Two-dimensional H₂⁺ at a bond length of 0.8: finding a lower bound with a short, complete proof

An electron moves in the xz plane around two fixed nuclei on the z axis: A, of charge 1, at z = −0.4, and B, of charge 1, at z = 0.4. Its distances are a from A and b from B. E is the ground-state energy. In atomic units, without the constant Coulomb energy between A and B,
  H = −∇²/2 + V, with V = −1/a − 1/b.
A large variational calculation gives E ≈ −3.93042 (computed), and the continuum starts at 0. The task is to prove a lower bound without a basis set.

Use the elliptic coordinates λ = 5(a + b)/4 and μ = 5(a − b)/4, and let p = λ² − μ², so that λ ≥ 1, −1 ≤ μ ≤ 1 and V = −5λ/p. The lowest state is unique and has no nodes, so it is a function of λ and μ that is even in μ. With Δ = ∇²,
  |∇λ|² = 25(λ² − 1)/(4p), |∇μ|² = 25(1 − μ²)/(4p), ∇λ·∇μ = 0, Δλ = 25λ/(4p), Δμ = −25μ/(4p).

The local energy of φ = exp(−S) is
  W = Hφ/φ = V + ΔS/2 − |∇S|²/2.
For any state ψ of this form, integration by parts gives ⟨ψ|H − W|ψ⟩ = ∫|∇ψ − ψ∇φ/φ|²/2 ≥ 0, so E ≥ inf W (Barta's inequality). Here S must be finite inside the region. It may have cusps, but no kink across a line, which would add a delta function to W. To be checked by hand, the proof must be short, so allow at most 20 terms in the numerator of W minus a constant, as one fraction in λ and μ. Limits are for ε → 0⁺. Proved bounds are rounded outwards.

A beam search adds simple terms to S one at a time, within that limit, with constants sized from the variational calculation. At each step it keeps up to three forms of S, judged by their gap to the computed E and the length of the numerator, and in all it tries about 140. The steps below retrace the start of the winning form, and show in hindsight that all but the last fall short of the final bound. Each new term is compared with others that are picked afterwards, from those that do clearly worse, or from the best few of those that are too long for the search.

Start with S = αλ, for which
  W = −25α²(λ² − 1)/(8p) + 5(5α − 8)λ/(8p).
A search over simple configurations finds a few that bound inf W from above.
  At λ = 1, μ = 1 − ε (at B), εW tends to C₁ = 25α/16 − 5/2, which must not be negative.
  At λ = 1.5, μ = 1 (on the axis, 0.20 from B), W is W₁ = −25α²/8 + 15α/4 − 6.
So inf W ≤ W₁ + 2C₁ = −25α²/8 + 55α/8 − 11 = −231/32 − (10α − 11)²/32. Whatever the coefficients, that is at most −7.2.

Some candidates for a term βf, with all the coefficients optimized (computed):
  f | terms in the numerator | best β | inf W
  μ²/(1 + μ²) | 16 | −0.69 | −5.4
  ln(3 + λ + μ) + ln(3 + λ − μ) | 16 | 4.9 | −6.1
  ln(λ) | 6 | no gain (meaning under about 1% of what is left to gain)
  ln(3 + μ) + ln(3 − μ) | 10 | 2.5 | −4.3
Another candidate within the limit, μ², does better at this step. But the winning form has f = ln(3 + μ) + ln(3 − μ), for which Δf = 25(17μ² − 9)/(2(λ² − μ²)(μ² − 9)²), so that S = αλ + β(ln(3 + μ) + ln(3 − μ)) and
  W = −25α²(λ² − 1)/(8p) + 5(5α − 8)λ/(8p) − 25βμ/(8p(3 + μ)) − 25β(1 − μ²)/(8p(3 + μ)²) + 25βμ/(8p(3 − μ)) − 25β(1 − μ²)/(8p(3 − μ)²) − 25(1 − μ²)(β/(3 + μ) − β/(3 − μ))²/(8p).
A search over simple configurations finds a few that bound inf W from above.
  At λ = 1.25, μ = 0.75 (0.20 from B), W is W₁ = −225α²/128 − 7β²/162 + 125α/32 + 4β/81 − 25/4.
  At λ = 1.5, μ = 1 (on the axis, 0.20 from B), W is W₂ = −25α²/8 + 15α/4 + 5β/8 − 6.
So inf W ≤ 4W₁/5 + W₂/5 = −65α²/32 − 14β²/405 + 31α/8 + 533β/3240 − 31/5, which is concave. Whatever the coefficients, that is at most −4.15.

Some candidates for a term γf, with all the coefficients optimized (computed):
  f | terms in the numerator | best γ | inf W
  μ⁴ | 13 | 0.046 | −4.01
  λ² | 16 | no gain
  μ²/(1 + μ²) | 22 | −0.12 | −4.08
  μ⁶ | 15 | 0.019 | −4.08
  ln(λ² + μ²) | 28 | −0.085 | −4.13
The winning form has f = μ⁴, for which Δf = 25(3μ² − 4μ⁴)/p, so that S = αλ + β(ln(3 + μ) + ln(3 − μ)) + γμ⁴.
The winning form has one more term, ln(1 + λ), which raises inf W to about −3.9363 (computed). But no short proof is found beyond this step, so stop here.
This step's optimum has α ≈ 1.03, β ≈ 3.09 and γ ≈ 0.0459. To leave room to round the coefficients, aim for E ≥ −4.02.

Round the coefficients to fractions one at a time, optimizing the rest again. Repeat with larger denominators, and keep the shortest proof found. With S = 1.03λ + 3.075(ln(3 + μ) + ln(3 − μ)) + 0.045μ⁴,
  p(V + 4.02) = 201λ²/50 − 5λ − 201μ²/50
  pΔS/2 = 103λ/32 + 27μ²(1 − μ²)/16 − 9μ⁴/16 − 615μ/(64(3 + μ)) − 615(1 − μ²)/(64(3 + μ)²) + 615μ/(64(3 − μ)) − 615(1 − μ²)/(64(3 − μ)²)
  p|∇S|²/2 = 10609(λ² − 1)/3200 + 25(1 − μ²)(9μ³/50 + 123/(40(3 + μ)) − 123/(40(3 − μ)))²/8
The variables separate, as p(W + 4.02) = F + G with
  F = 10609/3200 − 57λ/32 + 451λ²/640
  G = −201μ²/50 + 27μ²(1 − μ²)/16 − 9μ⁴/16 − 615μ/(64(3 + μ)) − 615(1 − μ²)/(64(3 + μ)²) + 615μ/(64(3 − μ)) − 615(1 − μ²)/(64(3 − μ)²) − 25(1 − μ²)(9μ³/50 + 123/(40(3 + μ)) − 123/(40(3 − μ)))²/8
Numerically, F is lowest near λ = 1.26, at 2.1897, and G near μ = 1.00, at −2.1802. As p > 0, it is enough to prove F ≥ 2.185 and G ≥ −2.185.
Clearing the denominators of F,
  N = 3200(F − 2.185) = 3617 − 5700λ + 2255λ²
Put λ = 1 + v, with v ≥ 0. Then
  N = 172 − 1190v + 2255v²
Rounding each coefficient down gives N ≥ 2Q, where
  Q = 86 − 595v + 1125v²
    Its terms come closest to cancelling near v = 0.28, so try simple squares, including some that are small there, and choose among them by linear programming:
    = 43(2 − 7v)²/2 + 7v + 143v²/2
Clearing the denominators of G,
  M = 3200(2.185 + G)(9 − μ²)² = 12852 − 63165μ² + 135629μ⁴ − 125508μ⁶ + 47016μ⁸ − 6156μ¹⁰ + 324μ¹²
Using the symmetry, take 0 ≤ μ ≤ 1. Then
  M = 5206μ⁴(1 − μ²) + 12633(1 − μ²)⁵ + 6028μ⁶(1 − μ²)² + 4093μ⁴(1 − μ⁴) + 219 + 449μ¹⁰ + 324μ¹²
In the final forms, every term is a product of squares and of factors that are nonnegative in the allowed ranges, so W ≥ −4.02 everywhere, and E ≥ −4.02.